Delsarte–Yudin and Cohn–Woo three-point bounds for 41 particles on the sphere S⁵ with the Yukawa repulsion exp(−2r)/r

N = 41 classical particles lie on the unit sphere in ℝ⁶, and r is the chord between two. The energy E sums exp(−2r)/r over all 820 pairs, and E₀ is its minimum.

Bounds are rounded outwards (lower ones down, upper ones up). The percentages that pairs and triples leave or close come from the printed bounds, and shares of the slack are rounded so that they add up.

Write exp(−2r)/r as f(t), with t = x·y = 1 − r²/2. The zonal polynomials of S⁵ are P₁ = t, P₂ = (6t² − 1)/5, P₃ = (8t³ − 3t)/5, P₄ = (80t⁴ − 48t² + 3)/35, P₅ = (24t⁵ − 20t³ + 3t)/7, … By the addition theorem, each structure factor S_k = 1 + (2/41) Σ_pairs P_k(t) is a sum of squares. For h = Σ c_k P_k,
E = 840.5 c₀ − 20.5 h(1) + Σ_pairs (f − h) + 20.5 Σ_(k≥1) c_k S_k,
so E₀ ≥ 840.5 c₀ − 20.5 h(1) if h ≤ f and c₁, c₂, … ≥ 0.

Where should h touch f? The uniform moments are ⟨t^j⟩ = 0, 1/6, 0, 1/16, 0, … If S₁ to S_m vanished, a particle's 40 partners would have Σ t^j = 41⟨t^j⟩ − 1 = −1, 35/6, −1, 25/16, −1, … up to j = m. Rule m, the Gauss or Radau quadrature for these sums, puts w partners at each root t of a polynomial. As f's derivatives are nonnegative, its Hermite interpolant there is an h ≤ f. Each has c_k ≥ 0, and proves E₀ ≥ 20.5 Σ w f. The last column is the rule's own 1 + Σ w P_(m+1)(t), which no real configuration can make negative. All entries are calculated from the unrounded t and w.
m | polynomial | t (w) | f(t) | lower bound | S_(m+1)
1 | 40t + 1 | −1/40 (40) | 0.03986 | 32.6 | −7.0
2 | (t + 1)(234t − 29) | −1 (5.3), 0.124 (34.7) | 0.009158, 0.05352 | 39.06 | −6.8
3 | 204t² + 30t − 29 | −0.458 (17.47), 0.311 (22.53) | 0.01926, 0.08135 | 44.46 | −1.3
4 | (t + 1)(232t² + 2t − 29) | −1 (0.95), −0.358 (19.35), 0.349 (19.69) | 0.009158, 0.02247, 0.08951 | 45.233 | 0.13
At m = 5, 112t³ + 120t² − 12t − 15 has a root outside (−1, 1). Rule 4 has S₆ = 4.0, S₇ = −0.020, S₈ = 0.73, S₉ = 0.083, S₁₀ = 2.3. Imposing S_k ≥ 0 up to k = 18 gives 45.234.

For an explicit h of degree 4, round the nodes to −1, −0.35, −0.35, 0.35, 0.35 (doubled where h is tangent). Calculated unrounded and shown to 6 decimals, f's divided differences are
order 0: 0.009158, 0.022755, 0.022755, 0.089678, 0.089678
order 1: 0.020919, 0.036125, 0.095604, 0.226288
order 2: 0.023393, 0.08497, 0.186692
order 3: 0.045612, 0.145317
order 4: 0.073855
h = 0.009158 + 0.020919(t + 1) + 0.023393(t + 1)(t + 0.35) + 0.045612(t + 1)(t + 0.35)² + 0.073855(t + 1)(t + 0.35)²(t − 0.35)
= 0.040685 + 0.077802t + 0.117736t² + 0.145317t³ + 0.073855t⁴
= 0.064924 + 0.132296 P₁ + 0.135041 P₂ + 0.090823 P₃ + 0.032312 P₄.
Here f − h = (t + 1)(t + 0.35)²(t − 0.35)² f⁽⁵⁾(ξ)/120 ≥ 0, h(1) = 0.4554 and E₀ ≥ 45.23.

Could real particles follow rule 4? Call its shells A, B, C. The polynomials ℓ_a = Σ ℓ_ak P_k that are 1 on shell a and 0 on the others are 0.0481 + 0.01 P₁ + 0.9619 P₂, 0.4021 − 1.4331 P₁ − 1.8352 P₂, 0.5498 + 1.4231 P₁ + 0.8734 P₂. Sums of their products would be uniform averages, so a pair in shell c, at t, would carry 41 Σ ℓ_ak ℓ_bk P_k(t)/n_k − ℓ_a(1)δ_bc − ℓ_b(1)δ_ac triangles with the other sides a and b, where n_k = 1, 6, 20 counts harmonics. The table uses the unrounded t and ℓ, and takes each triangle on one of its sides.
ab on c | Gram determinant | count
AA on A | −4 | −0.049
AB on A | −1.844 | 0.138
AC on A | −0.423 | −0.137
BB on A | −0.512 | −0.499
BC on A | −7×10⁻⁵ | 19.715
CC on A | −0.488 | 0.116
BB on B | 0.524 | 7.021
BC on B | 0.711 | 11.358
CC on B | 0.541 | 7.366
CC on C | 0.719 | 11.449
The count is negative for AA on A, AC on A and BB on A. The count is positive, although a negative determinant forbids the triangle, for AB on A, BC on A and CC on A.

For three distinct particles x, y, z let u = x·y, v = x·z, p = y·z − uv and q = (1 − u²)(1 − v²). The zonal polynomials of the azimuths about x become Q₀ = 1, Q₁ = p, Q₂ = (5p² − q)/4, Q₃ = (7p³ − 3pq)/4, Q₄ = (21p⁴ − 14p²q + q²)/8, Q₅ = (33p⁵ − 30p³q + 5pq²)/8, … Averaged over triples, M_k[i, j] = 39⟨u^i v^j Q_k⟩ + ⟨u^(i+j) (1 − u²)^k⟩ is positive semidefinite, by the same addition theorem, and the Gram determinant requires q ≥ p². A semidefinite program adds this up to total degree D, and interval arithmetic verifies its bound.
D | moments | nearest shells t (w) with w > 0.06, uncertified | lower bound | seconds
8 | 40 | −1 (0.8), −0.93 (0.2), −0.36 (19.3), 0.35 (19.6) | 45.242 | 0.3
10 | 66 | −1 (0.9), −0.89 (0.1), −0.36 (18.5), −0.26 (0.9), 0.35 (19.6) | 45.253 | 0.6
12 | 101 | …, −0.67 (0.2), −0.39 (4.8), −0.34 (14.5), 0.16 (0.2), 0.35 (19.5) | 45.258 | 2.5
14 | 146 | …, −0.63 (0.3), −0.35 (19), −0.15 (0.1), 0.18 (0.2), 0.35 (19.4) | 45.261 | 11
16 | 203 | …, −0.38 (12.9), −0.3 (5.5), 0.04 (1.6), 0.36 (18.2), 0.42 (0.4) | 45.319 | 30

The best of 1000 numerical descents has, numerically, 5 kinds of site (10 + 10 + 10 + 10 + 1), with t from −0.998 to 0.404. Its verified energy gives 45.319 ≤ E₀ ≤ 45.469. Random positions average 62.21, so the correlation energy (the amount that the upper bound saves) is 16.74. Pairs alone leave 1.4% of the correlation energy. Triples close 3.4% of that at D = 8, 8.1% at D = 10, 10.2% at D = 12, 11.5% at D = 14 and 36.2% at D = 16, leaving 0.90%.

At D = 16 the gain over pairs (uncertified) falls to 54% without M₁, 78% without M₂ and 60% without M₃. It stays above 95% without any one of q ≥ p², M₀, M₄ and M₅. These tests don't cover the other constraints. S₁ to S₈ are 0, 0.00030, 0, 0.028, 0.25, 3.7, 0.11, 0.84 in the relaxed optimum (where 0 means under 10⁻⁴) and 1.5×10⁻⁵, 0.0022, 0.0077, 0.15, 0.11, 3.7, 0.11, 0.87 in the trial. On the trial, the certificate's slack comes from M₂ (34%), penalized triangles (33%), M₃ (14%), M₇ (10%), M₁ (7%) and smaller terms (2%). No pair's slack can exceed the gap, so interval bounds on it show that a ground state has every r ≥ 0.34.